Certifying the spin gap of heptafulvalene in the Hubbard model

The molecule is C₁₄H₁₂, with the SMILES C1=CC=CC(=C2C=CC=CC=C2)C=C1. Its 14 carbons, numbered in that order, have one π orbital each, and the 15 bonds are 1–2–…–12, 13–14, 1–14, 5–13 and 6–12. The Hamiltonian is H = −Σ tᵢⱼhᵢⱼ + U Σ nᵢ↑nᵢ↓, where hᵢⱼ = Σσ (c†ᵢσ cⱼσ + h.c.) hops along a bond. The hopping tᵢⱼ is 1.1 on 1–2, 3–4, 5–6, 7–8, 9–10, 11–12 and 13–14, and 0.9 on the other bonds, with U = 2.

For 14 π electrons in this finite lattice model, E(M) is the lowest energy with Sᶻ = M, that is, with total spin at least M. Is the ground state a singlet, and by what margin?

Bounds are rounded outwards (lower ones down, upper ones up). Gaps and percentages come from the rounded numbers.

The Hückel levels are −2.231, −1.901, −1.506, −1.283 (twice), −0.962, −0.029, 0.573 (twice), 0.703, 1.566, 1.810 (twice) and 2.160, so 14 free electrons close a shell below a gap of 0.602. The odd ring on atoms 1, 2, 3, 4, 5, 13 and 14 puts the graph outside Lieb's theorem.

Free electrons have −18.39 at M = 0 and −17.79 at M = 1. With the interaction, matrix-product states of bond dimension 200 give E(0) ≤ −12.455 and E(1) ≤ −11.866.

The trial states suggest Δ = E(1) − E(0) ≈ 0.589, but a positive lower bound on Δ needs a lower bound on E(1) above −12.455. We minimize ⟨H⟩ over moments for which ⟨A†B⟩ is a positive semidefinite matrix, and verify the dual solution in interval arithmetic. The sector enters as ⟨A†Z⟩ = 0 for Z = Σnᵢ − 14 and, for M = 1, the total Sᶻ − 1. Moments are averaged over the eight permutations of the atoms that preserve H. Rung 0 draws A and B from 1, cᵢσ, nᵢ, nᵢ↑nᵢ↓, cᵢ↑cᵢ↓ and the spins Sᵢ, and each later rung adds a family, all together with adjoints, spin-rotated images and i ↔ j.

rung | added | moments | seconds | E(0) ≥ | E(1) ≥ | Δ ≥ | Δ ≤
0 | – | 155 and 277 | 0.4 | −18.347 | −17.774 | −5.319 | 6.481
1 | nᵢ↓cᵢ↑ on the 14 atoms | 214 and 395 | 0.5 | −13.152 | −12.742 | −0.287 | 1.286
2 | Sᶻᵢcⱼ↑ + S⁻ᵢcⱼ↓ on the 15 bonds | 435 and 850 | 2.1 | −12.755 | −12.358 | 0.097 | 0.889
3 | Sᶻᵢcₖ↑ + S⁻ᵢcₖ↓ on the 18 pairs i, k two bonds apart | 870 and 1797 | 11 | −12.627 | −12.255 | 0.200 | 0.761
4 | c†ⱼ↓cᵢ↑cᵢ↓ on the 15 bonds | 1355 and 2797 | 31 | −12.616 | −12.216 | 0.239 | 0.750
5 | nᵢcⱼ↑ on the 15 bonds | 1975 and 4038 | 75 | −12.558 | −12.140 | 0.315 | 0.692

Rung 2 is the first to prove Δ > 0, and the last bracket is 64% as wide as the expected gap. So the ground state is a singlet, and these bounds put every other spin at least 0.315 higher. The differences of each rung's two lower bounds, 0.410, 0.397, 0.372, 0.400 and 0.418 from rung 1 on, are only estimates. At rung 3, a rotation-invariant mixture with only ⟨S²⟩ ≥ 2 has 870 moments and gives E(1) ≥ −12.625, a loss of 0.370.

Some uncertified moments at rung 5, beside the symmetry-averaged trial states', are:

moment | M = 0, optimum | M = 0, trial | M = 1, optimum | M = 1, trial
⟨Sᶻ₁⟩ | 0.000 | 0.000 | 0.073 | 0.085
⟨Sᶻ₃⟩ | 0.000 | 0.000 | 0.067 | 0.047
⟨Sᶻ₄⟩ | 0.000 | 0.000 | 0.074 | 0.093
⟨Sᶻ₅⟩ | 0.000 | 0.000 | 0.074 | 0.050
⟨h₁₂⟩ | 1.532 | 1.592 | 1.307 | 1.258
⟨h₁,₁₄⟩ | 0.795 | 0.737 | 0.963 | 1.016
⟨h₃₄⟩ | 1.532 | 1.592 | 1.334 | 1.343
⟨h₄₅⟩ | 0.775 | 0.725 | 0.893 | 0.870
⟨h₅₆⟩ | 1.322 | 1.398 | 1.079 | 1.176

For other values of U the first rungs give these lower bounds on Δ.

U | E(0) ≤ | E(1) ≤ | difference | rung 1 | rung 2 | rung 3
1 | −15.152 | −14.582 | 0.570 | 0.210 | 0.365 | 0.425
4 | −8.617 | −8.084 | 0.533 | −0.932 | −0.262 | −0.085
8 | −4.966 | −4.630 | 0.336 | −1.035 | −0.358 | −0.141
16 | −2.596 | −2.421 | 0.175 | −0.647 | −0.223 | −0.061